13 pairs in 20 uncorrelated levels, with a repulsion that is offset near the Fermi level

A grain has 20 twofold levels at ε₁, …, ε₂₀ = 0, 2.1, 2.6, 4, 6.5, 6.7, 7.2, 7.3, 7.7, 11.1, 12.2, 12.6, 12.9, 13.5, 14.9, 15.3, 16.7, 16.8, 17, 19. With b_i† creating a pair in level i and n_i = b_i†b_i = 0 or 1, H = Σ 2ε_i n_i − Σ G_ij b_i†b_j, where G_ij = 0 if both i and j lie in 12…15, and −1 otherwise. Bound the lowest energy E of 26 electrons that are all paired (77,520 states).

Bounds are rounded outwards (lower ones down, upper ones up). Gaps come from the printed numbers.

The best single filling of 13 levels gives E ≤ 185.8 + 11 = 196.8. Second-order perturbation theory lowers that by 1²/1.6 + 1²/3.8 + 1²/4.4 + 1²/5.8 + … (87 terms) ≈ 6.496, to 190.304, which the bounds below show to be under E. ⟨H⟩ is linear in the positive matrix P_ij = ⟨b_i†b_j⟩ of trace 13, and a single pair's energies are ≥ 0.41, 4.48, 5.76, 8.53, 13.14, …, so E ≥ 13·0.41 = 5.33. Yang's cap of 13·8/20 = 26/5 on P's eigenvalues gives E ≥ (26/5)·0.41 + (26/5)·4.48 + (13/5)·5.76 ≥ 40.40.

Projected BCS gives E ≤ 194.256 and diagonalization gives E ≤ 192.893, a gain of 3.907 on the single filling, and gaps are shares of that. Minimizing ⟨H⟩ under more and more conditions that every state obeys (⪰ 0 marks a Gram matrix) gives lower bounds:
(1) P ⪰ 0, ⟨n_i⟩ ≤ 1 and Σ⟨n_i⟩ = 13 (210 moments, 50 ms): E ≥ 177.769, gap 387%. This optimum has |P(12,13)| = 1.00, above √((1 − ⟨n₁₂⟩)(1 − ⟨n₁₃⟩)) = √((1 − 1.00)(1 − 1.00)), which (2) forbids.
(2) Holes, ⟨b_i b_j†⟩ ⪰ 0 (210 moments, 60 ms): E ≥ 192.328, gap 14%.
(3) Positive density matrices for all 190 sets of two levels (400 moments, 0.4 s): E ≥ 192.328, no gain to these digits.
(4) ⟨n_i n_j⟩ ⪰ 0 and Σ_j ⟨n_i n_j⟩ = 13⟨n_i⟩ (400 moments, 0.4 s): E ≥ 192.603, gap 7.4%. This optimum violates (5), with the eigenvalue −0.021 at k = 13.
(5) The 40 matrices ⟨m b_i†b_j + (1 − m) b_j b_i†⟩ ⪰ 0, with m = n_k or 1 − n_k and i, j ≠ k (400 moments, 1 s): E ≥ 192.606, gap 7.3%.
At (5), dropping (2) gives 192.491, (3) gives 192.328 and (4) gives 192.553.

Some of the moments at some of these optima (uncertified), beside the trial states':
optimum | (1) | (2) | (4) | projected BCS | diagonalization
⟨n₁⟩ | 1.00 | 1.00 | 1.00 | 1.00 | 1.00
⟨n₁₀⟩ | 1.00 | 0.95 | 0.95 | 0.99 | 0.96
⟨n₁₁⟩ | 0.00 | 0.81 | 0.88 | 0.98 | 0.88
⟨n₁₂⟩ | 1.00 | 0.68 | 0.83 | 0.99 | 0.83
⟨n₁₃⟩ | 1.00 | 0.59 | 0.76 | 0.99 | 0.76
⟨n₁₄⟩ | 0.75 | 0.49 | 0.38 | 0.02 | 0.40
⟨n₁₅⟩ | 0.25 | 0.37 | 0.13 | 0.01 | 0.11
⟨n₁₆⟩ | 0.00 | 0.07 | 0.05 | 0.02 | 0.03
⟨n₁₇⟩ | 0.00 | 0.03 | 0.02 | 0.01 | 0.02
⟨n₂₀⟩ | 0.00 | 0.01 | 0.01 | 0.01 | 0.01
P(13,1) | −0.34 | −0.02 | −0.01 | 0.004 | −0.01
P(13,12) | 1.00 | 0.36 | 0.20 | 0.01 | 0.18
P(13,14) | 0.86 | 0.45 | 0.35 | −0.04 | 0.31
P(13,15) | 0.50 | 0.42 | 0.21 | −0.03 | 0.18
P(13,20) | 0.00 | −0.06 | −0.05 | −0.03 | −0.05
P's top eigenvalue | 4.13 | 2.19 | 1.64 | 1.16 | 1.54

In all, E is 192.606 to 192.893, with the lower bound from step (5), whose own certificate isn't printed. Other sectors are bounded by separate runs of step (5) and of the trial states. A single electron added to level 14 blocks it and brings ε = 13.5, for an energy of 207.582 to 207.637, while 13 pairs have 192.606 to 192.893 and 14 have 220.526 to 220.667. The first minus the mean of the other two, an odd–even difference, is 0.802 to 1.071, so an unpaired electron in this level costs energy.